A strict-correlation bound on the ground state of four electrons hopping on 10 sites of a square lattice

A finite lattice model has four spin-polarized electrons, at most one per site. The sites are A (0,0), B (1,0), C (2,0), D (0,1), E (1,1), F (2,1), G (1,2), H (2,2), J (1,3), K (2,3):

  A B C
  D E F
    G H
    J K

The softened Coulomb pair energy 120/(r + 1) is rounded to w = 60, 50, 40, 37, 31, 30, 29, 26 at squared distances r² = 1, 2, 4, 5, 8, 9, 10, 13. A trap 3r² around E gives the rounded site energies v = A 6, B 3, C 6, D 3, E 0, F 3, G 3, H 6, J 12, K 15. With n_i counting the particles on site i, the Hamiltonian is Ĥ = T + Σ v_i n_i + W, where W is the total repulsion and T hops with amplitude −t = −20 along the bonds AB, AD, BC, BE, CF, DE, EF, EG, FH, GH, GJ, HK, JK. E₀ is its lowest eigenvalue.

Bounds are rounded outwards (lower ones down, upper ones up). Gaps come from the printed numbers.

The pair energies are
   B  C  D  E  F  G  H  J  K
A 60 40 60 50 37 37 31 29 26
B    60 50 60 50 40 37 30 29
C       37 50 60 37 40 29 30
D          60 40 50 37 37 31
E             60 60 50 40 37
F                50 60 37 40
G                   60 60 50
H                      50 60
J                         60

Upper bounds. Without hopping, the best configuration (list of occupied sites) is ACHJ, with repulsion 40 + 31 + 29 + 40 + 29 + 50 = 219 and site energy 30, so E₀ ≤ 249. A trial vector from diagonalizing 210 states gives E₀ ≤ 148.76, with ⟨n⟩ = A 0.53, B 0.33, C 0.61, D 0.42, E 0.29, F 0.35, G 0.27, H 0.28, J 0.44, K 0.47 (rounding makes them total 3.99). Gaps are relative to the 100.24 that hopping gains.

Lower bounds. For any potential u, Ĥ = (T + Σ (v_i + u_i) n_i) + (W − Σ u_i n_i). The first part describes free fermions, and is at least the sum of its lowest filled levels, which are rounded down here. The second is classical, and is at least its minimum over the 210 configurations.
1. Take u = 0. The filled levels sum to −52.35 − 30.93 − 16.90 − 5.82 = −106.00. The classical minimum is 214, at ACJK. So E₀ ≥ 108.00 (gap 41%).
2. Take u = −v, which leaves bare hopping. The filled levels sum to −55.83 − 37.80 − 21.87 − 12.01 = −127.51. The classical minimum is 219 + 30 = 249, at ACHJ. So E₀ ≥ 121.49 (gap 27%).
3. Take the mean field of the trial occupations, Σ_{j≠i} w_ij ⟨n_j⟩, rounded and shifted: u = (5, 36, 4, 21, 52, 36, 42, 34, 5, 0). The filled levels sum to −23.35 − 14.27 − 2.38 + 16.86 = −23.14. The classical minimum is 267 − 127 = 140, at BEHJ. So E₀ ≥ 116.86 (gap 32%).
4. Maximize over u, which is Kohn–Sham theory with the strictly correlated functional, and round: u = (6, 23, 12, 17, 43, 28, 30, 25, 4, 0). The filled levels sum to −27.97 − 17.06 − 1.35 + 12.50 = −33.88. The classical minimum is 233 − 61 = 172, at ACEK (tied with 10 others). So E₀ ≥ 138.12 (gap 11%).

Before u is rounded, mixtures of the free ground states and of the classical minima share one density, A 0.55, B 0.37, C 0.57, D 0.44, E 0.29, F 0.37, G 0.27, H 0.26, J 0.42, K 0.47 (uncertified; rounding makes them total 4.01). The determinant of the filled levels is itself a trial state, with energy at most 150.5. The gap of 10.64 has two sources: the trial vector lies 1.35 above step 4's sum of levels and 9.29 above its classical minimum. Eight of the vector's likeliest configurations are
configuration | repulsion W | Σu | W − Σu above its minimum | probability
ACEK | 40 + 50 + 26 + 50 + 30 + 37 = 233 | 61 | 0 | 0.048
ACGK | 40 + 37 + 26 + 37 + 30 + 50 = 220 | 48 | 0 | 0.045
ACEJ | 40 + 50 + 29 + 50 + 29 + 40 = 238 | 65 | 1 | 0.041
ACGJ | 40 + 37 + 29 + 37 + 29 + 60 = 232 | 52 | 8 | 0.033
ACHJ | 40 + 31 + 29 + 40 + 29 + 50 = 219 | 47 | 0 | 0.033
ACHK | 40 + 31 + 26 + 40 + 30 + 60 = 227 | 43 | 12 | 0.029
CDHJ | 37 + 40 + 29 + 37 + 37 + 50 = 230 | 58 | 0 | 0.028
ACFJ | 40 + 37 + 29 + 60 + 29 + 37 = 232 | 50 | 10 | 0.028

Changing the hopping, with u optimized anew and each gap relative to that hopping's gain:
t | E₀ ≥, with u = 0 | E₀ ≥, best u | E₀ ≤ | gap
1 | 220.8 | 246.42 | 248.16 | 207%
3 | 211.5 | 237.63 | 242.81 | 84%
10 | 170.6 | 198.90 | 208.09 | 22%
20 | 108.0 | 138.12 | 148.76 | 11%
30 | 44.6 | 75.80 | 87.05 | 6.9%
100 | −401.2 | −367.74 | −355.53 | 2.0%